Two strictly correlated electrons in a double dot

In the continuous plane, the density ρ is a sum of normalized Gaussians ∝ exp(−a|r − R|²) with centres R on the z axis: weight 1.75 with a = 1 at z = 0 and weight 0.25 with a = 1 at z = 2.5. At distance d the two electrons repel with 1/d. V is the least mean repulsion of any plan, a joint distribution of their positions with density ρ.

Bounds on V are rounded outwards (lower ones down, upper ones up). Percentages come from the printed numbers.

Let s be the distance from the z axis. Each electron has ⟨z⟩ = 0.312, a variance of 1.18 in z, and ⟨s²⟩ = 0.500. The mean d² is at most about 4(1.18 + 0.500), which would need a fixed centre of mass. As 1/d is falling and convex in d², V ≥ 0.385, which misses by 19% of V (in percentages, the best upper bound below stands for V). Independent electrons would repel by 1.08 (uncertified).

Putting them on opposite sides of the axis keeps ρ and maximizes d² = (z − z′)² + (s + s′)², which leaves a transport problem in the half-plane of (z, s). On a mesh, a plan that pairs cells gives an upper bound. A bilinear Kantorovich potential with u(r) + u(r′) ≤ 1/d everywhere gives V ≥ ∫ρu. Both allow for the curvature of 1/d, at most 2/d³, inside the cells, and for the density beyond the mesh.
cells | V ≥ | V ≤ | gap/V | time
18×6 | 0.419 | 0.488 | 14% | 0.2 s
30×10 | 0.4648 | 0.4798 | 3.1% | 0.3 s
48×16 | 0.4731 | 0.4776 | 0.94% | 2 s
72×24 | 0.47512 | 0.47682 | 0.36% | 14 s
108×36 | 0.47583 | 0.47653 | 0.15% | 150 s

Moving the dots, with their shapes fixed (72×24 cells):
centres | V ≥ | V ≤
0, 0.625 | 0.5545 | 0.5569
0, 1.25 | 0.5277 | 0.5298
0, 3.75 | 0.4457 | 0.4475

The rest is uncertified, from the finest mesh. For an electron at a given z, the table has the density per unit length, the mean number to its left, its partner's mean position and distance, u on and off the axis, and half the Hartree potential on the axis, which an independent partner would give. Only the potentials' slopes are comparable.
z | per length | number to the left | partner's z | distance | u, s = 0 | u, s = 0.6 | ½v_H
−1 | 0.36 | 0.14 | 0.6 | 1.9 | 0.230 | 0.184 | 1.04
−0.5 | 0.77 | 0.42 | 1.0 | 2.0 | 0.362 | 0.301 | 1.42
0 | 0.99 | 0.88 | 1.2 | 2.4 | 0.432 | 0.364 | 1.60
0.5 | 0.77 | 1.33 | −0.8 | 1.9 | 0.409 | 0.324 | 1.44
1 | 0.38 | 1.62 | −0.6 | 1.9 | 0.267 | 0.216 | 1.10
1.5 | 0.16 | 1.74 | −0.4 | 2.2 | 0.136 | 0.107 | 0.82
2 | 0.13 | 1.81 | −0.3 | 2.5 | 0.036 | 0.019 | 0.67
2.5 | 0.14 | 1.87 | −0.1 | 2.8 | −0.039 | −0.051 | 0.59
3 | 0.11 | 1.94 | 0.02 | 3.1 | −0.099 | −0.107 | 0.50

The plan has a correlation coefficient of −0.38 along the axis and −0.67 across it. Its mean d² is 4.9246, against the limit of 6.72, and d has mean 2.1721 and spread 0.45. With 1.69 electrons below z = 1.25, both lie on one side of it with probability 0.69; the least possible is 0.69, and independence gives 0.74.